A Schur complement for the Bose–Hubbard model on two triangles that share a side

The bonds ⟨ij⟩ are 1–2, 1–3, 2–3, 2–4, 3–4. N bosons have H = −Σ t(bᵢ†bⱼ + bⱼ†bᵢ) + Σ U nᵢ(nᵢ − 1)/2. Enclose the lowest eigenvalue E₀ for
  (a) N = 3; t = 1; U = 20
  (b) N = 3; t = 3 on 2–3 and 1 elsewhere; U = −1

Bounds, including intermediate ones, are rounded outwards (lower ones down, upper ones up). Percentages come from the rounded numbers as printed.

(a) Use the symmetric wavefunction ψ of the N positions, labelled by the sites' occupations. A hop from a site with n bosons then carries a factor n. No off-diagonal element is positive, so by Perron–Frobenius some ground state is nonnegative and has every symmetry. Up to the site permutations (1 4) and (2 3), the amplitudes (with their weights) are ψ₁ on 3000 (2), ψ₂ on 2100 (12), ψ₃ on 2001 (6), ψ₄ on 1200 (12), ψ₅ on 1110 (12), ψ₆ on 1101 (12), ψ₇ on 0300 (2), ψ₈ on 0210 (6). The weight w counts the configurations that share an amplitude, times N!/Π nᵢ!. H is symmetric for the squared norm Σ wψ², and ⟨H⟩ = Σ wψ(Hψ)/Σ wψ². On the amplitudes, H acts as
  (Hψ)₁ = 60ψ₁ − 6ψ₂
  (Hψ)₂ = −ψ₁ + 19ψ₂ − ψ₃ − 2ψ₄ − 2ψ₅
  (Hψ)₃ = −2ψ₂ + 20ψ₃ − 4ψ₆
  (Hψ)₄ = −2ψ₂ + 20ψ₄ − 2ψ₅ − 2ψ₆ − ψ₇ − ψ₈
  (Hψ)₅ = −2ψ₂ − 2ψ₄ − 2ψ₆ − 2ψ₈
  (Hψ)₆ = −2ψ₃ − 2ψ₄ − 2ψ₅ − ψ₆
  (Hψ)₇ = −6ψ₄ + 60ψ₇ − 3ψ₈
  (Hψ)₈ = −2ψ₄ − 4ψ₅ − ψ₇ + 18ψ₈

Single out ψ₆, which has the lowest diagonal entry. Call its index a, and write Hₐₖ for the coefficient of ψₖ in (Hψ)ₐ. The block Q of the other amplitudes has no positive off-diagonal element. So for any positive vector u, it exceeds the diagonal matrix of the ratios dₖ = (Qu)ₖ/uₖ by a sum of squares. Eliminating those amplitudes then proves H ≥ E, if E is below every dₖ and Σₖ HₐₖHₖₐ/(dₖ − E) ≤ Hₐₐ − E. With u = (1, 2, 2, 2, 9, 1, 2) the ratios are 48, 13/2, 18, 15/2, −4/3, 42, −5/2, and E = −3.55 passes:
  8/(18 + 3.55) + 4/(15/2 + 3.55) + 4/(−4/3 + 3.55) ≤ 2.5378 ≤ −1 + 3.55 = 2.55.

With u = (1, 4, 7, 7, 33, 1, 7) the ratios are 36, −3, 132/7, 58/7, −12/11, −3, −3, and E = −3.42 passes:
  8/(132/7 + 3.42) + 4/(58/7 + 3.42) + 4/(−12/11 + 3.42) ≤ 2.4183 ≤ −1 + 3.42 = 2.42.

For an upper bound, ψ = (0, 2, 4, 4, 19, 22, 1, 4) has Hψ = (−12, −12, −12, −11, −64, −76, 24, −13) and ⟨H⟩ = (−288 − 288 − 528 − 14592 − 20064 + 48 − 312)/(48 + 96 + 192 + 4332 + 5808 + 2 + 96) ≤ −3.4068. Second-order perturbation theory, Hₐₐ − Σₖ HₐₖHₖₐ/(Hₖₖ − Hₐₐ), gives −1 − 8/21 − 4/21 − 4 ≈ −5.571, provably too low.

Hence −3.42 ≤ E₀ ≤ −3.4068, a gap of 0.39% of the trial energy's depth below the best unsymmetrized configuration (at 0). Numerically (uncertified) E₀ ≈ −3.4116, so the lower bound has 64% of the slack.

(b) Now
  (Hψ)₁ = −3ψ₁ − 6ψ₂
  (Hψ)₂ = −ψ₁ − 4ψ₂ − ψ₃ − 2ψ₄ − 2ψ₅
  (Hψ)₃ = −2ψ₂ − ψ₃ − 4ψ₆
  (Hψ)₄ = −2ψ₂ − ψ₄ − 6ψ₅ − 2ψ₆ − ψ₇ − ψ₈
  (Hψ)₅ = −2ψ₂ − 6ψ₄ − 2ψ₆ − 2ψ₈
  (Hψ)₆ = −2ψ₃ − 2ψ₄ − 2ψ₅ − 3ψ₆
  (Hψ)₇ = −6ψ₄ − 3ψ₇ − 9ψ₈
  (Hψ)₈ = −2ψ₄ − 4ψ₅ − 3ψ₇ − 7ψ₈

Single out ψ₈. With u = (1, …, 1) the ratios are −9, −10, −7, −12, −10, −9, −9, and E = −14.51 passes:
  2/(−12 + 14.51) + 8/(−10 + 14.51) + 27/(−9 + 14.51) ≤ 7.4709 ≤ −7 + 14.51 = 7.51.

With u = (5, 8, 4, 15, 14, 7, 37) the ratios are −63/5, −99/8, −12, −166/15, −60/7, −87/7, −201/37, and E = −13.18 passes:
  2/(−166/15 + 13.18) + 8/(−60/7 + 13.18) + 27/(−201/37 + 13.18) ≤ 6.1673 ≤ −7 + 13.18 = 6.18.

For an upper bound, ψ = (2, 4, 2, 8, 7, 3, 20, 17) has Hψ = (−30, −50, −22, −101, −96, −43, −261, −223) and ⟨H⟩ = (−120 − 2400 − 264 − 9696 − 8064 − 1548 − 10440 − 22746)/(8 + 192 + 24 + 768 + 588 + 108 + 800 + 1734) ≤ −13.0928. Second-order perturbation theory gives −7 − 1/3 − 8/7 − 27/4 ≈ −15.226, provably too low.

Hence −13.18 ≤ E₀ ≤ −13.0928, a gap of 0.86% of the trial energy's depth below the best unsymmetrized configuration (at −3). Numerically E₀ ≈ −13.1054, so the lower bound has 86% of the slack.